A wire network of eight cells at flux 1/2 per square

· 1 1 2 ·
· 3 3 4 ·
5 6 3 3 7
· 3 3 8 ·

Equal digits mark the unit squares of one cell, and thin wires follow the cells' outlines. With f = 1/2 flux quanta per square, bound the lowest eigenvalue λ of (−i d/ds − a)², where a is the vector potential along a wire and junctions are Kirchhoff. In a superconductor, λ sets the Little–Parks shift of Tc.

Bounds are rounded outwards (lower ones down, upper ones up). Percentages come from the printed bounds.

From the picture's lower left corner, the junctions are at A(3, 4), B(1, 3), C(3, 3), D(4, 3), E(1, 2), F(4, 2), G(1, 1), H(4, 1), I(3, 0). A ring of length P whose flux is δ from an integer costs at least (2πδ/P)². Share out each wire's kinetic energy among rings:

cells enclosed | wires | P | flux | level | share | share×level ≥
2 | AC AD CD | 4 | 1/2 | π²/16 | 1/6 | 0.1028
4 | CD CF DF | 4 | 1/2 | π²/16 | 1/6 | 0.1028
5 | EG EG′′ | 4 | 1/2 | π²/16 | 1/6 | 0.1028
6 | EG EG′ | 4 | 1/2 | π²/16 | 1/6 | 0.1028
7 | FH FH′ | 4 | 1/2 | π²/16 | 1/6 | 0.1028
8 | HI HI′ | 4 | 1/2 | π²/16 | 1/6 | 0.1028
1, 2 | AB AD BC CD | 8 | 3/2 | π²/64 | 1/3 | 0.0514
3, 6 | BC BE CF EG FH GI HI′ | 12 | 7/2 | π²/144 | 1/2 | 0.0342
1, 3, 4 | AB AC BE CD DF EG′ FH GI HI′ | 16 | 9/2 | π²/256 | 1/6 | 0.0064
1, 3, 7 | AB AC BE CF EG′ FH′ GI HI′ | 18 | 9/2 | π²/324 | 1/6 | 0.0050
3, 4, 6, 8 | BC BE CD DF EG FH GI HI | 12 | 9/2 | π²/144 | 1/6 | 0.0114

No wire's shares may exceed 1 in all, and each wire collects share×level from every ring through it. The phase θ is for later.

wire | cells beside it | ℓ | θ = 2πf∫x dy | share used | cost per probability
AB | 1 | 3 | −π | 2/3 | 0.0514 + 0.0064 + 0.0050 = 0.0628
AC | 1, 2 | 1 | −3π | 1/2 | 0.1028 + 0.0064 + 0.0050 = 0.1142
AD | 2 | 2 | −4π | 1/2 | 0.1028 + 0.0514 = 0.1542
BC | 1, 3 | 2 | 0 | 1 | 0.0514 + 0.0342 + 0.0114 = 0.0970
BE | 3 | 1 | −π | 1 | 0.0342 + 0.0064 + 0.0050 + 0.0114 = 0.0570
CD | 2, 4 | 1 | 0 | 1 | 0.1028 + 0.1028 + 0.0514 + 0.0064 + 0.0114 = 0.2748
CF | 3, 4 | 2 | −3π | 5/6 | 0.1028 + 0.0342 + 0.0050 = 0.1420
DF | 4 | 1 | −4π | 1/2 | 0.1028 + 0.0064 + 0.0114 = 0.1206
EG | 5, 6 | 1 | −π | 1 | 0.1028 + 0.1028 + 0.0342 + 0.0114 = 0.2512
EG′ | 3, 6 | 3 | −2π | 1/2 | 0.1028 + 0.0064 + 0.0050 = 0.1142
EG′′ | 5 | 3 | 0 | 1/6 | 0.1028
FH | 3, 7 | 1 | −4π | 1 | 0.1028 + 0.0342 + 0.0064 + 0.0114 = 0.1548
FH′ | 7 | 3 | −5π | 1/3 | 0.1028 + 0.0050 = 0.1078
GI | 3 | 3 | −π | 1 | 0.0342 + 0.0064 + 0.0050 + 0.0114 = 0.0570
HI | 8 | 2 | −4π | 1/3 | 0.1028 + 0.0114 = 0.1142
HI′ | 3, 8 | 2 | −3π | 1 | 0.1028 + 0.0342 + 0.0064 + 0.0050 = 0.1484

The cheapest wire bounds the whole, so λ ≥ 0.0570, set by BE and GI. From above, London's trial state has constant modulus. If its phase winds (1, 0, 3, 1, 1, 0, 0, 1) times around the cells, its loop currents 2πj obey Kirchhoff's equations, with lengths as resistances and winding − flux as the source:

6j₁ − j₂ − 2j₃ = 1 − 1
−j₁ + 4j₂ − j₄ = −1/2
−2j₁ + 14j₃ − 2j₄ − 3j₆ − j₇ − 2j₈ = 3 − 3
−j₂ − 2j₃ + 4j₄ = 1 − 1/2
4j₅ − j₆ = 1 − 1/2
−3j₃ − j₅ + 4j₆ = −1/2
−j₃ + 4j₇ = −1/2
−2j₃ + 4j₈ = 1 − 1/2

Thus j ≈ (−0.0180, −0.1050, −0.0014, 0.0980, 0.0997, −0.1012, −0.1254, 0.1243), and Σj×(right side) ≈ 0.3268. Times 4π², over the total length 31, this gives λ ≤ 0.4162. The windings (1, 0, 3, 1, 0, 1, 0, 0) give the next-lowest value, 0.4173.

Solving on each wire gives an exact count. The levels below k² number Σ⌊kℓ/π⌋ plus the negative pivots of the Hermitian matrix with diagonal Σ cot kℓ and off-diagonals −Σexp(iθ)/sin kℓ.

Here every kℓ is below π, so only the pivots count.

k | pivots, A to I | count
0.4778 | 2.78, 2.41, 1.89, 3.57, 0.373, 0.527, 1.96, 0.476, 0.560 | 0
0.4779 | 2.78, 2.41, 1.88, 3.57, 0.369, 0.481, 1.91, 0.122, −1.33 | 1

The count gives 0.228292 ≤ λ ≤ 0.228389. The rings reach 25% of that upper bound, and London's exceeds it by 82%.

The three methods at this and other fields:

flux f | rings' bound, best shares | λ | London's bound | windings
1/12 | 0.0182 | 0.0316 to 0.0317 | 0.0323 | (0, 0, 1, 0, 0, 0, 0, 0)
1/6 | 0.0551 | 0.103 to 0.104 | 0.130 | (0, 0, 2, 0, 0, 0, 0, 0)
1/4 | 0.0503 | 0.160 to 0.161 | 0.185 | (1, 0, 2, 0, 0, 0, 0, 0)
1/3 | 0.0283 | 0.232 to 0.233 | 0.282 | (1, 0, 3, 0, 0, 0, 0, 0)
5/12 | 0.0395 | 0.236 to 0.237 | 0.382 | (1, 0, 2, 1, 0, 1, 0, 0)
1/2 | 0.0600 | 0.228292 to 0.228389 | 0.417 | (1, 0, 3, 1, 1, 0, 0, 1)